Free energy of the four-state Potts model with couplings of both signs on the kagome lattice with two types of bond

The infinite kagome lattice has sites A, B and C in each cell (x,y). With a bare letter meaning cell 0, the bonds of type 1 are the translates of A–B, A–C and B–C; those of type 2 are the translates of A–B(−1,0), A–C(0,−1) and B–C(1,−1). Each site has one of the colours a, b, c, d, and δᵢⱼ is 1 for equal colours and 0 otherwise. The Boltzmann weight has a factor (2/5)^δᵢⱼ for each bond of type 1 and 2^δᵢⱼ for each bond of type 2. Z sums these weights on a box of N sites with free boundaries. Bound p = lim (ln Z)/N, which is −βf per site.

Bounds are rounded outwards (lower ones down, upper ones up). Gaps and percentages come from the printed numbers.

The best product state found is uniform. By Gibbs–Bogoliubov, p is at least any state's entropy plus its mean log weight, here ln 4 + (1/4) ln(2/5) + (1/4) ln 2, so p ≥ 1.3305.

Order the sites by y, then x, then letter, and write the weight as a product of one factor W per site, which depends on that site and on a few earlier ones, its shield. Summing over the last site turns its W into a number R(shield), and so on backwards, so each site multiplies Z by between min R and max R. Moving a positive factor from some sites in one W to their translates in another leaves p unchanged, and can make R more even. Each site is numbered 0, and its shield 1, 2, … is the first k of its list.
A: B(−1,0), C(0,−1), C(1,−1), C(−1,0), C(2,−1), C(−2,0), C(3,−1)
B: A, C(1,−1), C(2,−1), C(−1,0), C(3,−1), C(−2,0), C(4,−1)
C: B, A, C(−1,0), C(2,−1), C(−2,0), C(1,−1), C(3,−1)
Shield states are listed up to permuting the colours.

With nothing moved, only the sites that interact with site 0 matter.
A: W = 2^(δ₀₁ + δ₀₂), so R(aa) = 4 + 3 = 7, R(ab) = 2×2 + 2 = 6.
B: W = (2/5)^δ₀₁ · 2^δ₀₂, so R(aa) = 4/5 + 3 = 19/5, R(ab) = 2/5 + 2 + 2 = 22/5.
C: W = (2/5)^(δ₀₁ + δ₀₂), so R(aa) = 4/25 + 3 = 79/25, R(ab) = 2×2/5 + 2 = 14/5.
Hence 6 × 19/5 × 14/5 ≤ e^(3p) ≤ 7 × 22/5 × 79/25, and 1.385 ≤ p ≤ 1.527.

At k = 2, move factors from 1,2 of A to 0,2 of B and 1,2 of C to 0,1 of B.
A: W = 2^(δ₀₁ + δ₀₂) · (6/7)^δ₁₂, and R = 24/7 + 3×6/7 = 6 always.
B: W = (2/5)^δ₀₁ · 2^δ₀₂ · (7/6)^δ₀₂ · (8/7)^δ₀₁, so R(aa) = 16/15 + 3 = 61/15, R(ab) = 16/35 + 7/3 + 2 = 503/105.
C: W = (2/5)^(δ₀₁ + δ₀₂) · (7/8)^δ₁₂, so R(aa) = 7/50 + 3×7/8 = 553/200, R(ab) = 2×2/5 + 2 = 14/5.
Hence 6 × 61/15 × 553/200 ≤ e^(3p) ≤ 6 × 503/105 × 14/5, and 1.403 ≤ p ≤ 1.463.

At k = 3, move factors from 1,2 of A to 0,2 of B; 1,3 of A to 0,3 of B; 2,3 of A to 3,0 of C; 1,2 of B to 0,3 of A and 1,2 of C to 0,1 of B.
A: W = 2^(δ₀₁ + δ₀₂) · (61/71)^δ₁₂ · (32/31)^(δ₁₃ + δ₂₃) · (28/33)^δ₀₃, so R(aaa) = 3.10708 + 3×0.91548 ≈ 5.8535, R(aab) = 3.43662 + 0.72898 + 2×0.85915 = 5.8839, R(aba) = R(abb) = 1.751711 + 2.064516 + 2×1.032258 ≈ 5.8807, R(abc) = 2×2.0000 + 0.8485 + 1 = 5.8485.
B: W = (2/5)^δ₀₁ · 2^δ₀₂ · (71/61)^δ₀₂ · (31/32)^δ₀₃ · (33/28)^δ₁₂ · (17/15)^δ₀₁, so R(aaa) = 1.20488 + 3×1.17857 ≈ 4.7406, R(aab) = 1.2437 + 1.1417 + 2×1.1786 = 4.7426, R(aba) = 0.43917 + 2.32787 + 2 ≈ 4.7670, R(abb) = 0.45333 + 2.25512 + 2 ≈ 4.7085, R(abc) = 0.4533 + 2.3279 + 0.9688 + 1 = 4.7500.
C: W = (2/5)^(δ₀₁ + δ₀₂) · (31/32)^δ₀₃ · (15/17)^δ₁₂, so R(aaa) = 0.13676 + 3×0.88235 ≈ 2.7838, R(aab) = 0.14118 + 0.85478 + 2×0.88235 ≈ 2.7607, R(aba) = R(abb) = 0.3875 + 0.4000 + 2 = 2.7875, R(abc) = 2×0.4000 + 0.9688 + 1 = 2.7688.
Hence, rounding outwards, 5.8484 × 4.7084 × 2.7606 ≤ e^(3p) ≤ 5.8840 × 4.7671 × 2.7875, and 1.4436 ≤ p ≤ 1.4531.

Next, arbitrary moved factors are optimized for each side separately, the lower one by a local search. The upper bound is then the Markov entropy decomposition, which replaces the entropy per site by that of a site given its shield. Gaps are relative to Δ = p − 1.3305, the gain over uniformly random states, which is 0.119 at the midpoint of the best bounds.
k | shield states | p ≥ | p ≤ | gap/Δ | time
2 | 6 | 1.406 | 1.463 | 48% | 0.1 s
3 | 15 | 1.4474 | 1.4519 | 3.8% | 0.1 s
4 | 45 | 1.4487 | 1.4505 | 1.5% | 0.1 s
5 | 153 | 1.44904 | 1.44946 | 0.35% | 0.2 s
6 | 561 | 1.449161 | 1.449245 | 0.071% | 0.6 s
7 | 2,145 | 1.449212 | 1.449225 | 0.011% | 5 s

Adding C(1,−1) for A, C(2,−1) for B and C(−1,0) for C at k = 3 divides the gap by 13, while adding C(−1,0) for A, C(−1,0) for B and C(2,−1) for C at k = 4 removes 60% of it. The Bethe approximation, 1.4469, lies 1.9% of Δ below the best lower bound. At k = 6, the upper bound is 1.527 with nothing moved, no better with one-site factors, 1.450147 with pairs, 1.449262 with triples and 1.449245 with four-site factors, as with all factors.

The local distribution that attains the k = 7 upper bound has, uncertified, ⟨δᵢⱼ⟩ = 0.131 on type 1 and ⟨δᵢⱼ⟩ = 0.437 on type 2, against 0.250 and 0.250 in the product state. With the weight 2^(δᵢⱼ) changed to w^(δᵢⱼ), w = 200/101 gives p ≤ 1.444893 and w = 101/50 gives p ≤ 1.453592. As p is convex in ln w, with slope ⟨δᵢⱼ⟩ on type 2, chords to p ≥ 1.449212 prove 0.4340 ≤ ⟨δᵢⱼ⟩ ≤ 0.4402, averaged over bonds of type 2.